Sums of squares for a spin-½ chain with YIY, XZ and X terms

Each site n ∈ ℤ has a spin ½, with Pauli matrices Xₙ, Yₙ, Zₙ, and

H = Σₙ [−YₙYₙ₊₂ + 2 XₙZₙ₊₁ + 1.5 Xₙ].

Bound the ground-state energy per site, e, by writing H as a constant plus squares.

Bounds are rounded outwards (lower ones down, upper ones up), but values after ≈ are rounded to the nearest. Gaps come from the printed numbers.

Term by term, e ≥ −4.5. Anticommuting terms do better: (−Y₁Y₃ + 2X₂Z₃ + 1.5X₃)² = 7.25, so e ≥ −√7.25 ≥ −2.693.

A square A†A has a nonnegative mean, and a Pauli string's lies in [−1, 1]. Write ≃ for equality once summed over translates.
A = 9 + 5X₃ − Z₃ + 4X₂Z₃ + 2X₃Z₄ − 3Y₁Y₃ has A†A = 136 − 8X₂ + 90X₃ − 18Z₃ + 20Z₄ + 72X₂Z₃ + 36X₃Z₄ − 54Y₁Y₃ ≃ 136 + 82X₁ + 2Z₁ + 108X₁Z₂ − 54Y₁Y₃.
The summand of H is then ≃ (3/164) A†A − 102/41 − (3/82) Z₁ + (1/41) X₁Z₂ − (1/82) Y₁Y₃, so e ≥ −102/41 − 3/82 − 1/41 − 1/82 = −105/41 ≈ −2.5610.

A better choice:
B = 2 + 2iZ₂Y₃ + 6iX₁Y₃ − 8Y₁Y₃ + 5iZ₁Y₃ + 2Y₃Y₅ has B†B = 137 + 80X₁ − 96Z₁ + 24X₁Z₂ + 20Z₁Z₂ − 32Y₁Y₃ + 8Y₃Y₅ − 32Y₁Y₅ ≃ 137 + 80X₁ − 96Z₁ + 24X₁Z₂ + 20Z₁Z₂ − 24Y₁Y₃ − 32Y₁Y₅.
C = 10 + 5X₃ + 6X₂Z₃ + 3X₃Z₄ − 2Y₁Y₃ − 2Y₃Y₅ has C†C = 178 + 100X₃ + 30Z₄ + 120X₂Z₃ + 60X₃Z₄ − 40Y₁Y₃ − 40Y₃Y₅ + 8Y₁Y₅ ≃ 178 + 100X₁ + 30Z₁ + 180X₁Z₂ − 80Y₁Y₃ + 8Y₁Y₅.
D = 9 + 7X₃ + 5X₂Z₃ + 2iZ₂Y₃ − 2Y₁Y₃ − 2Y₃Y₅ has D†D = 167 + 126X₃ + 90X₂Z₃ − 28Z₂Z₃ − 36Y₁Y₃ − 36Y₃Y₅ + 8Y₁Y₅ ≃ 167 + 126X₁ + 90X₁Z₂ − 28Z₁Z₂ − 72Y₁Y₃ + 8Y₁Y₅.
The summand of H is then ≃ 0.003 B†B + 0.0096 C†C + 0.00222 D†D − 2.49054 + 0.02028 X₁ + 0.0002 X₁Z₂ + 0.00216 Z₁Z₂ − 0.00016 Y₁Y₃ + 0.00144 Y₁Y₅, so e ≥ −2.51478, after subtracting the sizes of the leftover strings.

Matrix-product states of bond dimension χ give e ≤ −2.3458 (χ = 2), −2.3533 (χ = 4) and −2.3535 (χ = 8 to 32). From its unrounded means, the best has ⟨B†B⟩ = 12, ⟨C†C⟩ = 10.2 and ⟨D†D⟩ = 7.9. With their weights these contribute 0.036 + 0.098 + 0.018 = 0.152 to its excess of about 0.161 over −2.51478, and the leftover strings the rest. The best product state found has −2.1716, which puts the correlation energy at about 0.1819. Gaps to −2.3535 below are fractions of that.

A semidefinite program finds the best squares built from all strings, of limited length, in a window of sites, with leftover terms of H bounded by their size:

most factors | most sites spanned | window | strings | e ≥ | gap | time
1 | 1 | 4 | 13 | −3.002 | 357% | 0.02 s
1 | 1 | 12 | 37 | −3.00001 | 355% | 0.03 s
2 | 2 | 4 | 40 | −2.432 | 43% | 0.04 s
2 | 2 | 10 | 112 | −2.3616 | 4.5% | 0.4 s
2 | 3 | 6 | 100 | −2.370 | 9.1% | 0.3 s
3 | 3 | 4 | 112 | −2.431 | 43% | 0.2 s
3 | 3 | 6 | 208 | −2.369 | 8.5% | 2 s
2 | 3 | 10 | 184 | −2.3555 | 1.1% | 3 s

So −2.3555 ≤ e ≤ −2.3535. The lower bound comes from the row (2, 3, 10), by a separate certificate that is not printed. The row (2, 2, 10) falls from −2.3616 to −2.392 when the squares may not use Yₙ anywhere, −2.383 without Zₙ, −2.381 without ZₙZₙ₊₁, −2.370 without YₙZₙ₊₁, −2.369 without XₙXₙ₊₁, −2.365 without Xₙ, −2.365 without XₙYₙ₊₁ and −2.365 without YₙYₙ₊₁. Other strings, which it uses no more than these, were not tested.

uncertified mean | best row's optimum | trial state
YₙYₙ₊₂ | 0.181 | 0.173
XₙZₙ₊₁ | −0.519 | −0.520
Xₙ | −0.757 | −0.760
Zₙ | 0.507 | 0.510
ZₙZₙ₊₁ | 0.157 | 0.158
YₙYₙ₊₄ | 0.072 | 0.051